C–H stretches of (E)-dimethyldiazene with 3 quanta

In (E)-dimethyldiazene (SMILES C/N=N/C), take 3 C–H bonds that share their C atom, namely those of one CH₃ group, and no other motion. With Δrᵢ a bond's extension and Morse parameters a = (1.93, 1.93, 1.95) Å⁻¹, let xᵢ = aᵢΔrᵢ ∈ ℝ, pᵢ = −i∂/∂xᵢ and yᵢ = 1 − exp(−xᵢ). Masses, angles and B3LYP/def2-SVP force constants, rounded, give in cm⁻¹

H = 67.5(p₁² + p₂²) + 68.9p₃² − 3.01p₁p₂ − 3.7(p₁p₃ + p₂p₃) + 35500(y₁² + y₂²) + 34500y₃² + 450y₁y₂ + 130(y₁y₃ + y₂y₃).

With eigenvalues E₀ ≤ E₁ ≤ … counted by multiplicity, enclose the cluster E₁₀ to E₁₉, in which the bonds share 3 quanta. All claims are about this model, not about experiment.

Bounds, including derived ones and the highest Ritz value, are rounded outwards (lower ones down, upper ones up), and the fraction paid for each cross term is rounded up. Percentages come from the printed numbers.

Uncoupled, the Morse levels are 3095.965(v + ½) − 67.5(v + ½)² for bonds 1, 2 and 3083.537(v + ½) − 68.9(v + ½)² for bond 3. In products of those states the cluster's diagonal energies are 13066.7 for |300⟩, |030⟩; 13338.4 for |210⟩, |120⟩; 13321.6 for |201⟩, |021⟩; 13457.5 for |111⟩; 13303.3 for |102⟩, |012⟩; 13011.7 for |003⟩. Moving one quantum gives elements such as ⟨300|H|210⟩ = −37.2, ⟨300|H|201⟩ = −58.7, ⟨210|H|201⟩ = −36.5, ⟨210|H|120⟩ = −43.0 and ⟨210|H|111⟩ = −49.8; for harmonic bonds 1 and 2 with a single quantum it would be −1.505·22.93 + 225/22.93 = −24.7, where 22.93 is √(35500/67.5). The eigenvalues of this block are the usual local-mode estimate, and are not bounds.

To count levels, pay for each cross term out of its two squares (2|ab| ≤ a² + b²). That leaves (0.949, 0.949, 0.944) of the pᵢ² terms and (0.991, 0.991, 0.996) of the yᵢ² terms, so H is at least a sum of Morse oscillators with levels 3002.382(v + ½) − 64.0575(v + ½)² for bonds 1, 2 and 2989.956(v + ½) − 65.0416(v + ½)² for bond 3. It gives E₁₀ ≥ 12638.4, which is 343 too low. But it has just 20 states with at most 3 quanta, and the lowest of the others, |004⟩, proves E₂₀ ≥ 15108.

That is 1602 above the highest Ritz value in those 20 products, 13505.73, so Temple's inequality, with that Ritz vector's variance, gives E₁₉ ≥ 13497.13. For the other levels it would divide by spacings inside the cluster. Lehmann's method needs only the outer gap: if (H − λ)(H − 15108) is negative on a j-dimensional space, then E_(20−j) > λ. The table gives the distance between Lehmann's and Ritz's bounds before rounding (but with their floating-point margins), for three levels and for the widest in the cluster, which is also given relative to the cluster's spread of 522.

quanta in the basis | functions | E₀ | E₁₀ | E₁₉ | widest | widest/spread | time
≤ 3 | 20 | 0.0041 | 9.4 | 8.5 | 16 | 3.1% | 50 ms
≤ 5 | 56 | 5.2×10⁻⁵ | 1.5 | 1.2 | 2.4 | 0.46% | 90 ms
≤ 7 | 120 | 1.9×10⁻⁶ | 0.032 | 0.026 | 0.036 | 0.0069% | 300 ms
≤ 9 | 220 | 8.7×10⁻⁷ | 0.0013 | 0.00076 | 0.0014 | 0.00027% | 700 ms

The best enclosures are 4586.14774 ≤ E₀ ≤ 4586.14776 and the following. The last column is the Ritz state's weight on products with all quanta in one bond, uncertified.

level | enclosure | block's eigenvalue | which is | weight
E₁₀ | [12981.3647, 12981.3662] | 12984.57 | too high | 0.89
E₁₁ | [13039.6734, 13039.6748] | 13042.93 | too high | 0.89
E₁₂ | [13044.1536, 13044.1550] | 13047.27 | too high | 0.92
E₁₃ | [13210.0756, 13210.0771] | 13214.03 | too high | 0.16
E₁₄ | [13260.5802, 13260.5813] | 13263.81 | too high | 0.05
E₁₅ | [13295.6648, 13295.6660] | 13299.01 | too high | 0.03
E₁₆ | [13367.9715, 13367.9724] | 13370.03 | too high | 0.02
E₁₇ | [13383.8756, 13383.8766] | 13385.95 | too high | 0.03
E₁₈ | [13414.2275, 13414.2283] | 13416.03 | too high | 0.001
E₁₉ | [13503.2684, 13503.2693] | 13505.47 | too high | 0.004

The same calculation encloses the lower clusters. The lowest 3 levels of a cluster span [104.38, 104.39] with 1 quantum, [66.264, 66.265] with 2 and [62.787, 62.791] with 3. So for these C–H bonds the span provably shrinks from 1 to 3 quanta.

Gaps and ratios use the printed bounds unless stated. Intermediate decimals and uncertified values are each rounded from full precision.